Rabi model with a Kerr term: bounds on ⟨σz⟩

A doublet (σz = ±1, σ₊ = σ₋† = |↑⟩⟨↓|) couples to an untruncated oscillator a. In units of a's quantum,
H = a†a + 1.5σz + 0.05a†²a² + 0.2(a + a†)(σ₊ + σ₋).
Enclose ⟨σz⟩ in the lowest of the states that H connects to |0,↓⟩ (no quanta).

Bounds are rounded outwards (lower ones down, upper ones up), and pivots are rounded down. Widths come from the printed numbers.

aσ₊ annihilates |0,↓⟩, and a†σ₊ and a†σ₋ alternately generate |0,↓⟩, |1,↑⟩, |2,↓⟩, |3,↑⟩, |4,↓⟩, …. In this chain d(n) = ⟨n|H|n⟩ and β(n) = ⟨n−1|H|n⟩², counting sites from 0.
|2j,↓⟩: d(2j) = 2j − 1.5 + 0.05(2j)(2j−1) = 0.2j² + 1.9j − 1.5, β(2j) = 0.04(2j).
|2j+1,↑⟩: d(2j+1) = (2j+1) + 1.5 + 0.05(2j+1)(2j) = 0.2j² + 2.1j + 2.5, β(2j+1) = 0.04(2j+1).
Thus d = −1.5, 2.5, 0.6, 4.8, 3.1, 7.5, 6, 10.6, … and β = 0, 0.04, 0.08, 0.12, 0.16, 0.2, 0.24, 0.28, ….

The lowest state is a trial state for H + εσz, whose lowest level therefore obeys E(ε) ≤ E(0) + ε⟨σz⟩. So E(0) is needed from above, and E(±ε) from below. The state ψ = (20, −1) has Σψ² = 401 and Σdψ² = −600 + 2.5 = −597.5, and the links subtract 2(20√0.04) ≥ 8, so ⟨H⟩ ≤ (−597.5 − 8)/401 ≤ −1.5099. Its own value of σz, (−400 + 1)/401 ≈ −0.995, is no bound.

For ε = 0.05, d(2j) = 0.2j² + 1.9j − 1.55 and d(2j+1) = 0.2j² + 2.1j + 2.55. For any weight q > 0, a link can lower the energy by at most qψ(n)² + (β/q)ψ(n−1)², by a completed square. So H ≥ diag R, with R(n) = d(n) − q(n) − β(n+1)/q(n+1) and q(0) = 0. The weights q(2j) = 2j and q(2j+1) = 2j+1 give
R(2j) = 0.2j² + 1.9j − 1.55 − 2j − 0.04 = 0.2j² − 0.1j − 1.59,
R(2j+1) = 0.2j² + 2.1j + 2.55 − (2j+1) − 0.04 = 0.2j² + 0.1j + 1.51.
Beyond site 3, R(n) ≥ R(4) = −0.99 ≥ x = −1.56, so there the pivots of H − x, eliminated inwards by p(n) = d(n) − x − β(n+1)/p(n+1), are at least q(n). From q(4) = 4, rounding down:
p(3): 6.41 − 0.16/4 → 6.37
p(2): 2.11 − 0.12/6.37 → 2.0911
p(1): 4.11 − 0.08/2.0911 → 4.0717
p(0): 0.01 − 0.04/4.0717 → 0.0001
All are positive, so E(0.05) ≥ −1.56.

For ε = −0.05, d(2j) = 0.2j² + 1.9j − 1.45 and d(2j+1) = 0.2j² + 2.1j + 2.45. The same q gives R(2j) = 0.2j² − 0.1j − 1.49 and R(2j+1) = 0.2j² + 0.1j + 1.41. Beyond site 3, R(n) ≥ R(4) = −0.89 ≥ x = −1.4605, and from q(4) = 4:
p(3): 6.2105 − 0.16/4 → 6.1705
p(2): 2.1105 − 0.12/6.1705 → 2.091
p(1): 3.9105 − 0.08/2.091 → 3.8722
p(0): 0.0105 − 0.04/3.8722 → 0.0001
So E(−0.05) ≥ −1.4605.

Hence ⟨σz⟩ ≥ (−1.56 + 1.5099)/0.05 = −1.002 (which is trivial) and ⟨σz⟩ ≤ (−1.5099 + 1.4605)/0.05 = −0.988. With more digits in the energies:
last site kept | ε | lower | upper | width/range of σz
1 | ±0.1 | −0.9962 | −0.9936 | 0.0013
1 | ±0.01 | −1.005 | −0.984 | 0.011
1 | ±0.001 | −1.10 | −0.89 | 0.11
3 | ±0.1 | −0.99519 | −0.99467 | 2.6e-4
3 | ±0.01 | −0.994968 | −0.994915 | 2.7e-5
3 | ±0.001 | −0.994950 | −0.994933 | 8.5e-6
5 | ±0.1 | −0.99519 | −0.99467 | 2.6e-4
5 | ±0.01 | −0.994967 | −0.994916 | 2.6e-5
5 | ±0.001 | −0.9949442 | −0.9949389 | 2.7e-6

The curvature −E″(0) ≈ 0.0051 adds about 0.0051|ε| to the width at small ε, while errors in the energies are divided by |ε|. From the row with last site 5 and ε = ±0.001, −0.9949442 ≤ ⟨σz⟩ ≤ −0.9949389.